Orientation of phosphoryl fluoride in 30 kV/cm and 2000 GW/cm²

Treat phosphoryl fluoride (SMILES O=P(F)(F)F) as a rigid symmetric top with B = 4.365 GHz. A static field of 30 kV/cm acts on its dipole of 1.55 D, and a nonresonant laser of 2000 GW/cm², polarized along that field, acts on its polarizability anisotropy of 0.56 Å³ (B3LYP/def2-SVPD). The coupling is 0.5034 GHz per D·kV/cm and 0.3163 GHz per Å³·GW/cm². In units of B, rounded, with constants dropped and nuclear spin ignored,

H = J² − 5.36 cos θ − 81.2 cos²θ,

where θ is the angle between axis and field. The angular momentum J has projection M = 1 on the field and K = 0 on the axis. Bound the lowest energy E in this sector, and its ⟨cos θ⟩. All claims are about this model, not about experiment.

Bounds, including derived ones and the tabulated min U and max U, are rounded outwards (lower ones down, upper ones up). Slacks come from the printed numbers.

Put c = cos θ and write the state's θ dependence as (1 − c²)^(1/2)f(c). Then H takes f to −(1 − c²)f″ + 4cf′ + (2 − 5.36c − 81.2c²)f. Dropping the derivatives gives E ≥ −84.56, from c = 1. The field-free state f = 1 has ⟨c⟩ = 0 and ⟨c²⟩ = 0.2, so E ≤ −14.24.

For f = exp(∫W dc) the local energy is

U = 2 − 5.36c − 81.2c² + 4cW − (1 − c²)(W′ + W²),

and Barta's inequalities put E between its least and greatest values on [−1, 1]. The least is concave in W, so finding a good polynomial W is a convex problem.

W = 1.3 gives U = 0.31 − 0.16c − 79.51c², with minima −79.0 at c = −1 and −79.4 at c = 1.

W = 1.7 + 6.9c gives U = −7.79 − 22.02c − 91.42c² + 23.46c³ + 47.61c⁴, with minima −53.04 at c = −1 and −53.43 at c = 0.88.

W = 4.667 + 6.773c − 3.329c² gives U ≈ −26.5539 − 43.2532c − 40.3548c² + 88.3398c³ + 3.7184c⁴ − 45.0946c⁵ + 11.0822c⁶, with minima −52.114 at c = −0.99, −52.118 at c = 0.83 and −52.116 at c = 1.

In the table, Ritz's upper bound uses a polynomial f of one degree more than W. Degree 25 gives E ≤ −51.99991974, which is 37.8 below the field-free state's energy. Slack is the distance from min U up to that bound, relative to 37.8. The moments are those of the dual optimum, an uncertified distribution on the lowest points of U.

degree of W | min U | slack | max U | Ritz | ⟨c⟩ | ⟨c²⟩ | time
0 | −80 | 74% | 1 | −29 | 0.000 | 1.000 | 30 ms
1 | −53.5 | 4.0% | −6 | −39 | 0.829 | 0.785 | 40 ms
2 | −52.12 | 0.32% | −19 | −45.7 | 0.875 | 0.781 | 70 ms
3 | −52.0075 | 0.020% | −31 | −49.2 | 0.879 | 0.781 | 100 ms
5 | −52.00004 | 0.00032% | −38 | −51.69 | 0.880 | 0.781 | 200 ms
7 | −51.999954 | 9.1×10⁻⁵% | −33 | −51.985 | 0.880 | 0.781 | 400 ms
10 | −51.99992045 | 1.9×10⁻⁶% | −47.1 | −51.999879 | 0.880 | 0.781 | 600 ms

The state of degree 25 has ⟨c⟩ = 0.880 and ⟨c²⟩ = 0.781. Altogether −51.99992045 ≤ E ≤ −51.99991974, or about −227.0 GHz for phosphoryl fluoride. Barta's lower bound is closer than Ritz's upper one at degree 1, 2, 3, 5, 7 and 10. The constant W = 5.36/4 would make U flat, and the bound exact, if the cos²θ coupling were W² ≈ 1.80 in place of 81.2.

E is concave in the coupling x = 5.36 of cos θ, with slope −⟨cos θ⟩. Lower bounds on either side (each from its own W), with the Ritz bound at x (rounded up), therefore enclose the slope. W of degree 0 gives E ≥ −80 at x = −24.64 and E ≥ −80 at 35.36, so (−80 + 51)/30 ≤ ⟨cos θ⟩ ≤ (−51 + 80)/30, or −1.0 ≤ ⟨cos θ⟩ ≤ 1.0 (which says nothing). W of degree 1 gives E ≥ −51 at x = 2.36 and E ≥ −56 at 8.36, so (−51 + 51.9)/3 ≤ ⟨cos θ⟩ ≤ (−51.9 + 56)/3, or 0.3 ≤ ⟨cos θ⟩ ≤ 1.4 (one side is trivial). W of degree 10 gives E ≥ −51.9119377 at x = 5.26 and E ≥ −52.0879082 at 5.46, so (−51.9119377 + 51.9999197)/0.1 ≤ ⟨cos θ⟩ ≤ (−51.9999197 + 52.0879082)/0.1, or 0.879820 ≤ ⟨cos θ⟩ ≤ 0.879885. The mean dipole of phosphoryl fluoride along the field is between 1.36372 and 1.36383 D.

Gaps and ratios use the printed bounds unless stated. Intermediate decimals and uncertified values are each rounded from full precision. The final lower bound is the table's at degree 10.